Bounds from concavity in the t–J model on a chain with four-rings, 7-rings and five sites per cell at n = 1/2

Spin-½ electrons move on an infinite one-dimensional lattice with sites A, B, C, D and E in each cell, and the operators c are projected so that no site is doubly occupied. Each cell's bonds, with the far end's cell offset in brackets, are of four types:
  α: A–D
  β: B–C, B–E
  γ: C–D, A–E(1)
  δ: B–C(1), E–B(1)
Coordination numbers are 2 for A and D, 4 for B, and 3 for C and E.

  H = Σ_bonds [−t T_ij + J(S_i·S_j − (1/4) n_i n_j)],

with T_ij = Σ_σ (c†_iσ c_jσ + h.c.), n_i = n_i↑ + n_i↓ and S_i the spin at i. Here t = 1 and J = 2. There are n = 1/2 electrons per site, or 5/2 per cell, and e is the ground-state energy per site. What do energy bounds at other values of J prove about w = ⟨∂H/∂J⟩ per site, in any ground state at J = 2?

Bounds on e and w are rounded outwards (lower ones down, upper ones up), and a tiny safety margin can shift even round values. Gaps come from the printed numbers.

Here w = 0.2⟨S_i·S_j on α bonds⟩ − 0.05⟨n_i n_j on α bonds⟩ + 0.4⟨S_i·S_j on β bonds⟩ − 0.1⟨n_i n_j on β bonds⟩ + 0.4⟨S_i·S_j on γ bonds⟩ − 0.1⟨n_i n_j on γ bonds⟩ + 0.4⟨S_i·S_j on δ bonds⟩ − 0.1⟨n_i n_j on δ bonds⟩, averaged over equivalent terms. The ground state at J = 2 is a trial state at any other J, so e(J) ≤ e(2) + (J − 2)w. A lower bound at a larger J therefore limits w from below, and one at a smaller J from above.

Lower bounds come from Anderson's argument. In a symmetry-averaged state equivalent terms have equal means, so one cell of H − μ Σ n_i has the same mean as any cluster operator h with the same total coefficient for each type of term. That mean is at least the lowest level of h over all particle numbers. The equivalent sites are A ~ D and C ~ E. The coefficients are optimized on the sites A0 D0 B1 E1 B2, and then on A0 B0 C0 D0 E0 B1 C1 D1 E1, there with T_ij and S_i·S_j allowed on further pairs, in 3 s a point. Sites are named by position, so B1 is site B of cell 1. Upper bounds are from matrix-product states of bond dimension up to 56. The gap between the two is given relative to the energy that the upper bound gains over uncorrelated sites, filled at random.

At J = 2, with sites numbered from 1 as listed, the coefficients on five sites, at μ = −1.31, round to
  h = −T_12 − 2 T_34 − 2 T_14 − 2 T_45 + 2 S_1·S_2 + 4 S_3·S_4 + 4 S_1·S_4 + 4 S_4·S_5 − 0.5 n_1 n_2 − n_3 n_4 − n_1 n_4 − n_4 n_5 + 2.04 n_1 + 0.58 n_2 + 0.66 n_3 + 0.65 n_5 + 2.62 n_4.
With 0, 1, 2, … electrons the lowest levels are about 0.00, −1.80, −3.495, −3.500, −3.34, −3.04. The proved minimum gives e ≥ [−3.4996 − 1.31 × 2.5]/5 ≥ −1.355.

At J = 4, the coefficients on five sites, at μ = −4.03, round to
  h = −T_12 − 2 T_34 − 2 T_14 − 2 T_45 + 4 S_1·S_2 + 8 S_3·S_4 + 8 S_1·S_4 + 8 S_4·S_5 − n_1 n_2 − 2 n_3 n_4 − 2 n_1 n_4 − 2 n_4 n_5 + 7.79 n_1 + 0.27 n_2 + 2.01 n_3 + 2.02 n_5 + 8.06 n_4.
The levels are about 0.00, 0.12, −0.271, −0.273, −0.273, 0.97. The proved minimum gives e ≥ [−0.2730 − 4.03 × 2.5]/5 ≥ −2.070.

The table's other lower bounds, including all those on 9 sites, come from separate certificates that are not shown. Unless stated otherwise, what follows uses the better lower bound in each row.
J | lower bound, 5 sites | lower bound, 9 sites | upper bound | uncorrelated sites | gap
0 | −0.898 | −0.849 | – | – | –
0.5 | −0.993 | −0.908 | – | – | –
1 | −1.102 | −0.992 | −0.882 | −0.088 | 14%
1.5 | −1.223 | −1.092 | – | – | –
2 | −1.355 | −1.211 | −1.060 | −0.175 | 17%
3 | −1.674 | −1.520 | – | – | –
4 | −2.070 | −1.908 | −1.670 | −0.350 | 18%
6 | −3.039 | −2.813 | – | – | –
8 | −4.029 | −3.739 | – | – | –

The chords from J = 2 are:
  to 0: w ≤ (−1.060 + 0.849)/2 ≤ −0.105
  to 0.5: w ≤ (−1.060 + 0.908)/1.5 ≤ −0.101
  to 1: w ≤ (−1.060 + 0.992) ≤ −0.068
  to 1.5: w ≤ (−1.060 + 1.092)/0.5 ≤ 0.064
  to 3: w ≥ (−1.520 + 1.060) ≥ −0.460
  to 4: w ≥ (−1.908 + 1.060)/2 ≥ −0.424
  to 6: w ≥ (−2.813 + 1.060)/4 ≥ −0.439
  to 8: w ≥ (−3.739 + 1.060)/6 ≥ −0.447
So −0.424 ≤ w ≤ −0.105, from J = 4 and 0. The trial state has −0.216 (uncertified). With five sites the range is −0.495 to −0.081. The short chord to 3 is not the best, and over so small a step the gap 0.151 amounts to 0.15 in w.

At J = 1 the best chords go to 3 and 0: w ≥ (−1.520 + 0.882)/2 ≥ −0.319 and w ≤ (−0.882 + 0.849) ≤ −0.033, against −0.159 in the trial state.
At J = 4 the best chords go to 8 and 1.5: w ≥ (−3.739 + 1.670)/4 ≥ −0.518 and w ≤ (−1.670 + 1.092)/2.5 ≤ −0.231, against −0.346 in the trial state.
These two ranges overlap, so they do not prove that w changes at all. Concavity also fills in the table: e(2.5) is at least the average of −1.211 and −1.520, so at least −1.366, and at most −1.060 + 0.5 × (−0.105) ≤ −1.112.